Which of these lower bounds are real? 6 electrons in 7 orbitals of [H₃C···H···CH₂CH₃]⁺ with H1 1.31 Å from C2 and 1.32 Å from C6

The reacting complex [H₃C···H···CH₂CH₃]⁺, with H1 1.31 Å from C2 and 1.32 Å from C6, in a straight line. Bond lengths in Å: C2–H3, C2–H4 1.08. We keep 6 electrons in 7 delocalized RHF/6-31G orbitals, named by their main parts, and freeze the other 20. Filled in the mean field: 1 = σ(C2–H3) + σ(C2–H4) + σ(C2–H1–C6), 2 = σ(C2–H3) − σ(C2–H1–C6), 3 = σ(C2–H3) − σ(C2–H4). Empty: 4 = σ*(H1–C2) − σ*(H1–C6), 5 = σ*(C2–H4) + σ*(C2–H3), 6 = σ*(C2–H4) − σ*(C2–H3), 7 = σ*(H1–C2) + σ*(H1–C6).
H = Σ h_pq E_pq + ½ Σ (pq|rs) (E_pq E_rs − δ_qr E_ps), where E_pq = a†_p↑ a_q↑ + a†_p↓ a_q↓. It is defined by its integrals rounded to whole millihartree, with h_pq = h_qp and (pq|rs) = (qp|rs) = (rs|pq). Only the (pq|pq) of at least 1 and the others of size 40 or more are shown.
h11 = −3277, h22 = −2754, h33 = −2951, h44 = −2273, h55 = −2153, h66 = −2165, h77 = −1858, h12 = −102, h14 = 213, h15 = −297, h17 = 47, h24 = −342, h25 = −154, h27 = 52, h36 = 254, h47 = −478, h57 = −44
(11|11) = 552, (11|22) = 416, (11|33) = 507, (11|44) = 382, (11|55) = 507, (11|66) = 490, (11|77) = 403, (22|22) = 477, (22|33) = 368, (22|44) = 414, (22|55) = 354, (22|66) = 362, (22|77) = 502, (33|33) = 539, (33|44) = 343, (33|55) = 502, (33|66) = 523, (33|77) = 344, (44|44) = 454, (44|55) = 325, (44|66) = 343, (44|77) = 461, (55|55) = 537, (55|66) = 501, (55|77) = 321, (66|66) = 538, (66|77) = 343, (77|77) = 578
(12|12) = 97, (13|13) = 117, (14|14) = 49, (15|15) = 86, (16|16) = 45, (17|17) = 35, (23|23) = 29, (24|24) = 100, (25|25) = 32, (26|26) = 21, (27|27) = 103, (34|34) = 14, (35|35) = 67, (36|36) = 119, (37|37) = 10, (45|45) = 18, (46|46) = 17, (47|47) = 128, (56|56) = 115, (57|57) = 15, (67|67) = 10
(11|12) = 54, (11|14) = −54, (11|15) = 84, (11|24) = 87, (11|36) = −43, (11|47) = 113, (22|12) = −56, (22|15) = 44, (22|27) = −73, (22|36) = −49, (33|12) = 76, (33|15) = 41, (33|24) = 98, (33|36) = −43, (33|47) = 116, (44|12) = −45, (44|15) = 58, (44|36) = −71, (55|12) = 98, (55|15) = 54, (55|24) = 95, (55|47) = 110, (66|12) = 68, (66|24) = 99, (66|47) = 119, (77|12) = −94, (77|15) = 53, (77|27) = −86, (77|36) = −75
(12|24) = 45, (12|27) = 56, (13|23) = 47, (13|35) = −49, (13|56) = −99, (14|47) = −44, (15|25) = 45, (15|36) = −67, (16|35) = −45, (16|56) = −40, (17|27) = −40, (23|56) = −49, (24|47) = 100, (25|36) = −43, (35|56) = 68, (36|47) = −41

Several shortcuts offer a lower bound on the lowest singlet level without proving a gap. The aim is to refute each with a trial state, or else to prove it properly. The exact low levels and their states were computed first, by diagonalization. No proof relies on them, but they were used to pose the problem, and help to choose where to start and when to stop. A ket such as |22ud000⟩ is the normalized, spin-adapted configuration with those occupations n1, n2, …, where u and d are single electrons that raise and lower the running spin by ½ (Condon–Shortley phases, creators in orbital order). Numbers are shown rounded, so 0.00 need not be exactly zero, and bounds are rounded outwards. Any number whose inputs aren't all shown comes from unrounded values, and a list of the lowest or largest may stop within a tie.

Setting up
E₁ ≤ E₂ ≤ … are the levels of H on the 490 singlet configurations of 6 electrons.
Measure energies from ⟨2220000|H|2220000⟩ = 2h11 + 2h22 + 2h33 + (11|11) + (22|22) + (33|33) + 4(11|22) + 4(11|33) + 4(22|33) − 2(12|12) − 2(13|13) − 2(23|23) = −2·3277 − 2·2754 − 2·2951 + 552 + 477 + 539 + 4·416 + 4·507 + 4·368 − 2·97 − 2·117 − 2·29 = −11718. The mean field of |2220000⟩, F_pq = h_pq + Σ_r n_r [(pq|rr) − ½(pr|rq)], has F11 = −1093, F22 = −835, F33 = −808, F44 = −158, F55 = 388, F66 = 400 and F77 = 492, with the rest at most 2 in size.
The lowest diagonal energies:
  |2220000⟩ at 0
  ⟨22ud000|H|22ud000⟩ = F44 − F33 − (33|44) + 2(34|34) = −158 + 808 − 343 + 2·14 = 335
  ⟨2u2d000|H|2u2d000⟩ = F44 − F22 − (22|44) + 2(24|24) = −158 + 835 − 414 + 2·100 = 463
  ⟨u22d000|H|u22d000⟩ = F44 − F11 − (11|44) + 2(14|14) = −158 + 1093 − 382 + 2·49 = 651
  |2ud2000⟩ at 778, |22u0d00⟩ at 828

A trial state for E₁
Let ψ be the normalized lowest state in a trial space of selected configurations, with the mean μ (an upper bound), the residual r = (H − μ)ψ and the variance σ² = |r|². Select |2220000⟩, |2200020⟩, |u2d0ud0⟩ and |2020002⟩. Their matrix's lower triangle:
  |2220000⟩: 0
  |2200020⟩: 119, 1639
  |u2d0ud0⟩: 112, −131, 2065.5
  |2020002⟩: 103, 0, 0, 1907
Then μ = −21.1 and σ² = 60600. Here ψ = 0.99|2220000⟩ − 0.08|2200020⟩ − 0.06|u2d0ud0⟩ − 0.05|2020002⟩. The trial space holds the lowest configuration and the three that couple to it most. It was picked from eight simple trial spaces, favouring those for which the exact level shows that shortcuts fail. If the first level is E and the second is at least β > μ, then ⟨(H − E)(H − β)⟩ ≥ 0 gives Temple's bound E ≥ μ − σ²/(β − μ), whose last term is the loss.

The shortcuts (none of them proved, with Δ = H_ff − μ)
  (a) Temple's formula with the second Ritz value: β = 1615 gives −21.13 − 60600/1636 = −58.2
  (b) Temple's formula with the second diagonal energy: β = 335 gives −21.1 − 60630/356 = −191.4
  (c) Weinstein's μ − σ, as some level lies within σ of μ: −21.13 − √60630 = −267.4
  (d) Second order, doubled for safety, μ − 2 Σ r²/Δ: −21.1 − 2(93²/850 + 93²/2216 + 79²/1844 + …) = −98.5
  (e) The line through the lowest configuration's and ψ's variance and mean, at zero variance: −21.13·98200/(98200 − 60600) = −55.2

What could they have missed?
A configuration with coupling r that lies Δ higher should lower a state by the gain √(Δ²/4 + r²) − Δ/2. The gains for ψ add up to 39, as if its residual lay 60600/39 = 1600 above μ, so any β much above 1600 is suspect. But the residual can't warn of a state that ψ barely couples to. Each low configuration, less the gains from those above it:
  |2220000⟩: 0 − 61 = −61, with 0.99 in ψ
  |22ud000⟩: 335 − 108 = 227, with r = 0
  |2u2d000⟩: 463 − 112 = 351, with r = 2.1
  |u22d000⟩: 651 − 141 = 510, with r = −1.1

To second order, E₁ ≈ −60. So try to prove E₁ > −267.4, which takes a lower bound on E₁.

A lower bound on E₁
The bootstrap bounds an operator from below by writing it, at fixed electron number and spin, as a constant plus spin-summed squares |O|² = O†O of combinations of aa, a†a† or a†a (the P, Q and G conditions). Its certificates are checked exactly but not printed. The bootstrap of H itself gives E₁ ≥ −66.3. Below, S_pq = ½ a†_p σ a_q is a spin density. In |2220000⟩ the squares add up to 66.3, with 31 from densities, 13 from spin densities, 11 from hole pairs and the rest from electron pairs. That includes 22 from 187|E_36 − 0.8E_15 − 0.5E_25 − 0.4E_24 + 0.15E_63 + …|² and 8.4 from 154|S_36 − 0.8S_15 − 0.5S_25 − 0.4S_27 − 0.13S_63 + …|².

Hence E₁ ≥ −66.3, which is above −98.5. So (b), (c) and (d) are true.

To second order, E₁ ≈ −60. So try to prove E₁ < −55.2, which takes an upper bound on E₁.

Improving the trial state for E₁
Each addition cancels its share of σ², but brings new residuals.
Candidates to add:
  |2200200⟩: r = 0.994·67 + 0.058·153 − 0.076·115 = 67, Δ = 1615, gain 2.8, share 7%
  |2ud0ud0⟩: r = 0.994·75 + 0.076·55 + 0.058·12.5 = 79, Δ = 1844, gain 3.4, share 10%
  |2022000⟩: r = 0.994·100 − 0.053·128 = 93, Δ = 850, gain 10, share 14%
  |ud22000⟩: r = 0.994·48 = 48, Δ = 1157, gain 2.0, share 4%
  |ud20200⟩: r = −0.994·64 − 0.058·39 = −66, Δ = 2171, gain 2.0, share 7%
  |ud20002⟩: r = 0.994·57 + 0.053·129 = 63, Δ = 2352, gain 1.7, share 7%
  |0222000⟩: r = 0.994·49 = 49, Δ = 1467, gain 1.6, share 4%
  |0220200⟩: r = 0.994·86 + 0.058·131 = 93, Δ = 2216, gain 3.9, share 14%
This step's goal is to bring the upper bound on E₁ below −55.3. Steps of up to six configurations were tried, but the best of each size falls short of that. Add all but |ud20002⟩ and |0222000⟩, the best six of these for μ. Then μ = −45.3 and σ² = 25000. Choosing by share gives μ = −45.0, σ² = 24100.
The largest |r| are 57 on |ud20002⟩, 47 on |u2du0d0⟩ and 43 on |0222000⟩. Totals above each cut:
  above 30: seven configurations, gain 6.7, share 50%
  above 20: 16 configurations, gain 9.6, share 72%
  above 10: 37 configurations, gain 12, share 93%
  above 5: 58 configurations, gain 13, share 98%
This step's goal is to bring the upper bound on E₁ below −55.3. Of the cuts on |r| that were tried (50, 30, 20 and 10), take the highest that meets the goal. Add all above 20, and then any whose new residuals are above it, which takes the trial space from 10 to 29 configurations. Then μ = −55.7 and σ² = 6920.

Hence E₁ ≤ −55.7, which is below −55.2. So (e) is false.

To second order, E₁ ≈ −59.2. So try to prove E₁ < −58.2, which takes an upper bound on E₁.

Improving the trial state for E₁
The largest |r| are 20 on |2u2000d⟩, 19 on |2020020⟩ and 19 on |u2u0dd0⟩. This step's goal is to bring the upper bound on E₁ below −58.3. Of the cuts on |r| that were tried (10 and 5), take the highest that meets the goal. Add all above 10, and then any whose new residuals are above it, which takes the trial space from 29 to 50 configurations. Then μ = −58.3 and σ² = 2660.

Hence E₁ ≤ −58.3, which is below −58.2. So (a) is false.

Result
So E₁ lies in [−66.3, −58.3], a window of 8.
  (a) −58.2: false, by at least 0.1
  (b) −191.4: true, with at least 125 to spare
  (c) −267.4: true, with at least 201 to spare
  (d) −98.5: true, with at least 32 to spare
  (e) −55.2: false, by at least 3
Diagonalization gives E₁ = −59.45 and E₂ = 236 (computed). So (b) reached a true bound from a false β.